The vertical singlet–triplet gap of cyclooctatetraene, by partitioning

Cyclooctatetraene, C₈H₈, is the planar ring CH–CH–CH–CH–CH–CH–CH–CH, numbered 1 to 8 in that order. The ring atoms lie on a circle in the yz plane, with z pointing from its centre to C1 and numbers increasing from +z towards +y, and outside bonds are radial. Its bonds, and their symmetric copies, are C1–C2 = 1.41 and C–H = 1.09 Å. Ĥ is the Coulomb Hamiltonian of 8 π electrons (48 more are frozen) in 8 orbitals: π₁² π₂² π₃² π₄¹ π₅¹ of Hartree–Fock (ROHF) in cc-pVDZ, and the 3 virtual π combinations closest to the STO-3G space. Its rounded integrals define a finite-basis problem, not the continuum one. Energies are in mEh, with totals counted from E(ROHF) = −307.506 Eh. The spin-averaged Fock levels are π₁ −481, π₂ −394, π₃ −394, π₄ −114, π₅ −114, π₆ 315, π₇ 315 and π₈ 462. Percentages are uncertified weights of vectors in excitations i → a of the ROHF determinant (only the largest are listed). The active orbitals are then relaxed to minimize the mean energy of the two states below (CASSCF), and keep their names.

Bound G = E(triplet) − E(singlet) between the lowest states of each spin in these orbitals (labels in D₂h), from growing sets of perturbatively selected configurations. Bounds are rounded outwards. Widths are taken from the printed bounds; other table entries, intermediate steps and diagnostics use unrounded values.

As an exception, the bounds on G come from the printed bounds on the two energies. The Ritz bound U is rounded up.

Each set starts from the heaviest configuration in its spin's lowest state, as found by an untimed diagonalization. The kept configurations give a Ritz bound U, with residual r. Replacing Ĥ's block among the others by anything smaller gives a lower bound, as a small Schur complement. Two choices are a flat floor q, and a scaled diagonal U + κ(D − U), with D each configuration's mean energy. The best q and κ are found from that whole block, and proved by Cholesky factorizations. For small r, the scaled bound is usually about U − e₂/κ, where e₂ = Σr²/(D − U) is the second-order correction.

The singlet (432 ¹B₃g states) starts from ROHF's occupations. Its largest second-order terms are 34.5 (π₃ → π₇), 34.5 (π₂ → π₆) and 14.3 (π₁ → π₈). With a residual norm of 289.22 and q = 96, the flat bound is 53.46 − √(42.54² + 289.22²) ≈ −238.9.
kept | ms | U | ‖r‖ | q | flat bound | e₂ | κ | scaled bound | state that limits κ
1 | 60 | 11.0 | 289 | 96 | −238.9 | 125 | 0.15 | −229.8 | 22% π₁ → π₅
5 | 54 | −46.7 | 250 | 118 | −239.2 | 66.2 | 0.25 | −213.2 | 22% π₂ π₃ → π₄ π₅
14 | 54 | −85.7 | 189 | 122 | −214.4 | 28.9 | 0.29 | −172.5 | 21% π₂ π₃ → π₄ π₅
41 | 69 | −106.9 | 130 | 149 | −191.7 | 12.9 | 0.36 | −151.7 | 20% π₂ π₃ → π₄ π₅
93 | 82 | −121.2 | 76.2 | 220 | −153.6 | 3.58 | 0.51 | −129.7 | 13% π₁ → π₅
195 | 140 | −125.0 | 40.2 | 237 | −131.6 | 0.891 | 0.61 | −126.8 | 27% π₁ → π₅
With 93 kept, the scaled bound is 3.4 under the uncertified −126.254, and the flat one 27. Plain U − e₂ is no bound: with 1 kept it gives −114.0, above that −126.254.

The triplet (600 ³B₃g states) starts from ROHF's occupations. Its largest second-order terms are 13.8 (π₃ → π₇), 13.8 (π₂ → π₆) and 8.09 (π₂ π₃ → π₄ π₅). With a residual norm of 246.37 and q = 75, the flat bound is 39.38 − √(35.62² + 246.37²) ≈ −209.6.
kept | ms | U | ‖r‖ | q | flat bound | e₂ | κ | scaled bound | state that limits κ
1 | 150 | 3.8 | 246 | 75 | −209.6 | 96.0 | 0.15 | −196.3 | 38% π₁ → π₅
7 | 150 | −27.6 | 231 | 135 | −196.8 | 64.5 | 0.28 | −170.6 | 22% π₂ π₃ → π₄ π₅
21 | 150 | −51.3 | 202 | 137 | −186.2 | 41.3 | 0.34 | −146.9 | 23% π₁ → π₅
50 | 150 | −75.8 | 150 | 159 | −164.8 | 20.2 | 0.42 | −124.0 | 18% π₁ → π₅
123 | 140 | −95.2 | 84.3 | 220 | −127.7 | 4.75 | 0.51 | −106.3 | 3.5% π₂² π₃² → π₄ π₅ π₆ π₇
276 | 220 | −100.1 | 46.2 | 231 | −109.2 | 1.24 | 0.62 | −102.4 | 3.1% π₁² π₃ π₅ → π₄ π₆ π₇²
With 123 kept, the scaled bound is 4.6 under the uncertified −101.689, and the flat one 26. Plain U − e₂ is no bound: with 1 kept it gives −92.2, above that −101.689. Ignoring the signs outside the kept 123, as Gershgorin's discs do, would cut κ from 0.51 to −0.41.

Factorizations show that no other symmetry of either spin in this space falls below its bound. Row by row, with the better lower bound, G lies in [−207.3, 233.6], [−123.9, 185.6], [−61.2, 121.2], [−17.1, 75.9], [14.9, 34.5] and [22.6, 26.7]. The last is [0.61, 0.73] eV, with a width of 17% of the uncertified |G| = 24.57 mEh. In this space the singlet is lower, as row 5 is the first to show, although the starting configurations, 7.2 apart, have the opposite order.